Diffusion coefficient of a two-lane exclusion process

Each site of an infinite chain is a rung, with no particle (0), one in the upper (U) or lower (L) lane, or both (2). Strings of adjacent sites change at these rates:
U0 ⇌ 0U: 1 both ways
UL ⇌ 02: 1/2 both ways
20 ⇌ LU: 1/2 both ways
2L ⇌ L2: 1/4 both ways
L0 ⇌ 0L: 1 both ways
LU ⇌ 02: 1/2 both ways
20 ⇌ UL: 1/2 both ways
2U ⇌ U2: 1/4 both ways
U ⇌ L: 1/2 forward, 2 back
In equilibrium the sites are independent, and 0, U, L, 2 have probabilities 2/9, 4/9, 1/9, 2/9. Particles are conserved, so there is no gap: if nothing else is conserved, hydrodynamics predicts that a wave of small wave number k relaxes at the rate Dk². Bound the Green–Kubo coefficient D.

Bounds are rounded outwards (lower ones down, upper ones up). Percentages come from the printed bounds, and the one after “at least” is rounded down.

The density is 1, and the particle number's variance per site is χ = 4/9. By the Varadhan–Spohn formula, Dχ is the infimum of ΣPc(d + δG)². The sum is over the forward moves, of probability P, rate c and particle displacement d, and δG is the change in any weighted count G of local patterns. G = 0 gives Dχ ≤ (8/81) + (4/81)(1/2) + (4/81)(1/2) + (2/81)(1/4) + (2/81) + (4/81)(1/2) + (4/81)(1/2) + (8/81)(1/4) = 41/162, so D ≤ 41/72.

Upper bounds. Let N count a pattern, with * for any site. Scaling one count optimally removes b²/A, where b = ΣPc·d·δG and A = ΣPc·δG². For G = N(2U) − N(U2), the flux Pc, in units of 1/13122, splits by (d, δG), apart from (0, 0), as (0, −1): 504, (0, 1): 504, (1, −2): 100, (1, −1): 672, (1, 0): 1837, (1, 1): 696, (1, 2): 16. The distinct gains from a pattern of up to 2 sites that contains no 0, alone or less its mirror image:
G | b | A | D ≤
N(U2) | 4/729 | 28/243 | 0.5689
N(L2) | 1/729 | 169/2187 | 0.5694
N(2U) − N(U2) | −8/729 | 1420/6561 | 0.5682
N(2L) − N(L2) | −2/729 | 922/6561 | 0.5694
Together, N(2U) − N(U2) and N(2L) − N(L2) have A = [[1420,−684], [−684,922]]/6561 and b = (−8/729, −2/729). The weights −A⁻¹b = (0.0935, 0.0889) remove b·A⁻¹b, and give D ≤ 0.5666.

Lower bounds. Take other reversible rates a, of either sign, on the same moves, such that forward minus backward rates in a window equal h(window less its last site) − h(window less its first). Then ΣPa·δG = 0 for every G, and Cauchy–Schwarz gives Dχ ≥ (ΣPad)²/Σ(Pa²/c).
With each rule padded to 2 sites (an odd extra site goes on the right), take a = 8 for U0→0U, 5 for UL→02, 5 for 20→LU, 2 for 2L→L2, 8 for L0→0L, 5 for LU→02, 5 for 20→UL, 2 for 2U→U2, and otherwise 0. Then h = 8[U] + 8[L] + 10[2], where brackets test a pattern. So Dχ ≥ (20/9)²/(1600/81), and D ≥ 9/16.

Optimizing over all patterns, or all such rates, within a window:
sites | independent choices of a | D ≥ | D ≤ | seconds
2 | 4 | 0.5625 | 0.56659 | 0.01
3 | 10 | 0.5625 | 0.56623 | 0.1
4 | 51 | 0.56566 | 0.56618 | 1
5 | 192 | 0.56587 | – | 3

So 0.56587 ≤ D ≤ 0.56618, a width of 0.055% of the upper bound. The uncorrelated estimate G = 0 is too high by at least 0.57%. With the same rates at other densities (a on 4 sites, G on 3):
density | bound from G = 0 | D ≥ | D ≤
49/209 | 0.9176 | 0.9169 | 0.9171
19/35 | 0.7872 | 0.7847 | 0.7853
51/35 | 0.3818 | 0.3799 | 0.3802
369/209 | 0.2952 | 0.2947 | 0.2948